Sum-rule bounds on the frontier π polarizability of allopurinol

Allopurinol, C₅H₄N₄O, has the SMILES O=c1[nH]cnc2[nH]ncc12, whose order numbers its heavy atoms. It is held planar, with these (y, z) in Å: O1 (−2.17, −1.61), C2 (−1.06, −1.09), N3 (0.12, −1.90), C4 (1.40, −1.44), N5 (1.75, −0.19), C6 (0.67, 0.65), N7 (0.71, 2.00), N8 (−0.54, 2.56), C9 (−1.38, 1.54), C10 (−0.69, 0.30). Hydrogens lie on the outer bisectors, with N–H = 1.01 Å and C–H = 1.09 Å. Ĥ is the Coulomb Hamiltonian of 8 of its 12 valence π electrons (62 electrons in all are frozen) in 8 orbitals: π₃² π₄² π₅² π₆² of Hartree–Fock (RHF) in 6-31G, and the 4 virtual π combinations closest to the STO-3G space. Its rounded integrals define a finite-basis problem, not the continuum one. Energies are in Eh, with totals counted from E(RHF) = −484.090 Eh. The Fock levels are π₃ −0.539 (30% on O1), π₄ −0.446 (34% on N3), π₅ −0.397 (36% on N7), π₆ −0.341 (24% on N8), π₇ 0.153 (40% on C4), π₈ 0.182 (39% on C2), π₉ 0.265 (28% on C9) and π₁₀ 0.398 (28% on C10). Percentages are uncertified weights of orbitals on atoms and, below, of vectors in excitations i → a of the RHF determinant (only the largest are listed).

ψ is the lowest of 1764 ¹A′ states (in Cs). An excited state n, at ω above it, has strength s = |⟨n|Z|ψ⟩|², where Z sums the electrons' coordinates. Bound α_zz = 2Σs/ω, and likewise α_yy, in atomic units, from the sums m_k = Σsωᵏ, which are expectation values in ψ, and a sharp floor under ω. Bounds are rounded outwards. Widths are taken from the printed bounds; other table entries, intermediate steps and diagnostics use unrounded values.

Z takes ψ into 1763 excited ¹A′ states, as 35% π₆ → π₇, 17% π₅ → π₈ and 12% π₆ → π₈. The lowest (52% π₆ → π₇) has ω ≥ Δ = 0.271. Both ψ and Δ come from an untimed diagonalization, and are then verified. The sums are m₀ = 7.60528, m₁ = 3.04162, m₂ = 1.29353 and m₃ = 0.608430. Putting every ω at Δ gives Unsöld's α_zz ≤ 2m₀/Δ = 15.211/0.271 ≈ 56.2. The mean is a₁ = m₁/m₀ = 0.39993, so by convexity α_zz ≥ 15.211/0.39993 ≈ 38.0. With the variance b₁² = m₂/m₀ − a₁² ≈ 0.01014, the worst case is a 2×2 matrix with elements a₁, b₁ and a* that has one level at Δ. That needs a* = 0.271 + 0.01014/(0.39993 − 0.271) ≈ 0.3496, so α_zz ≤ 15.211/(0.39993 − 0.01014/0.3496) ≈ 41.1. From m₃ the true element is a₂ ≈ 0.7820, and 15.211/(0.39993 − 0.01014/0.7820) ≈ 39.30 is a lower bound again. In general the sums through m_2k fix k Lanczos steps, and α_zz = 2m₀/(a₁ − b₁²/(a₂ − b₂²/…)). As the derivatives of 1/ω alternate in sign, this is too low when cut off after a_k (Gauss), and too high when closed by the a* that puts a pole at Δ (Radau):
k | a_k | b_k | a* | α_zz ≥ | ≤ | width/middle
1 | 0.3999 | 0.1007 | 0.3496 | 38.0 | 41.1 | 7.8%
2 | 0.7820 | 0.3370 | 0.5336 | 39.30 | 39.81 | 1.3%
3 | 1.023 | 0.4801 | 0.7418 | 39.52 | 39.65 | 0.33%
4 | 1.346 | 0.6001 | 0.8665 | 39.578 | 39.612 | 0.086%
5 | 1.489 | 0.7091 | 1.079 | 39.594 | 39.605 | 0.028%

The 5 steps take 16 ms. At k = 2, Gauss puts the rounded strengths 7.167 at 0.375 and 0.439 at 0.807, and Radau 1.424 at 0.271, 6.050 at 0.417 and 0.131 at 1.028. The uncertified spectrum's main lines are 0.505 at 0.322 (20% π₄ → π₇), 3.74 at 0.369 (49% π₅ → π₈) and 0.771 at 0.407 (15% π₅ → π₉). Radau's pole at Δ gives 26% of its bound, but the real level only 7.3% of α_zz. The upper side has 41% of the unrounded slack. The oscillator strengths sum to 2m₁ = 6.08, against 8 active electrons.

Y takes ψ into 1763 excited ¹A′ states, as 30% π₆ → π₈, 11% π₅ → π₉ and 11% π₄ → π₇. The lowest (52% π₆ → π₇) has ω ≥ Δ = 0.271. Here m₀ = 7.030, so α_yy ≤ 14.06/0.271 ≈ 51.9, and then:
k | a_k | b_k | a* | α_yy ≥ | ≤ | width/middle
1 | 0.4374 | 0.1260 | 0.3664 | 32.1 | 35.7 | 11%
2 | 0.8054 | 0.3582 | 0.5633 | 33.66 | 34.30 | 1.9%
3 | 0.9462 | 0.4593 | 0.8220 | 33.98 | 34.15 | 0.50%
4 | 1.331 | 0.5500 | 0.8656 | 34.067 | 34.109 | 0.12%

By each table's last row, the difference α_zz − α_yy lies in [5.485, 5.538], and its sign is settled at k = 1. At a frequency ν < 0.271, 2/ω becomes 1/(ω − ν) + 1/(ω + ν). At k = 5, the ν² coefficient of α_zz lies in [291.0, 293.0], and α_zz(ν) in:
ν | k = 1 | k = 2 | k = 5
0.081 | [39.6, 43.7] | [41.18, 41.98] | [41.609, 41.637]
0.16 | [45.2, 54.9] | [47.8, 50.5] | [48.98, 49.19]
0.24 | [59.4, 125.0] | [65.9, 92.5] | [71.5, 77.6]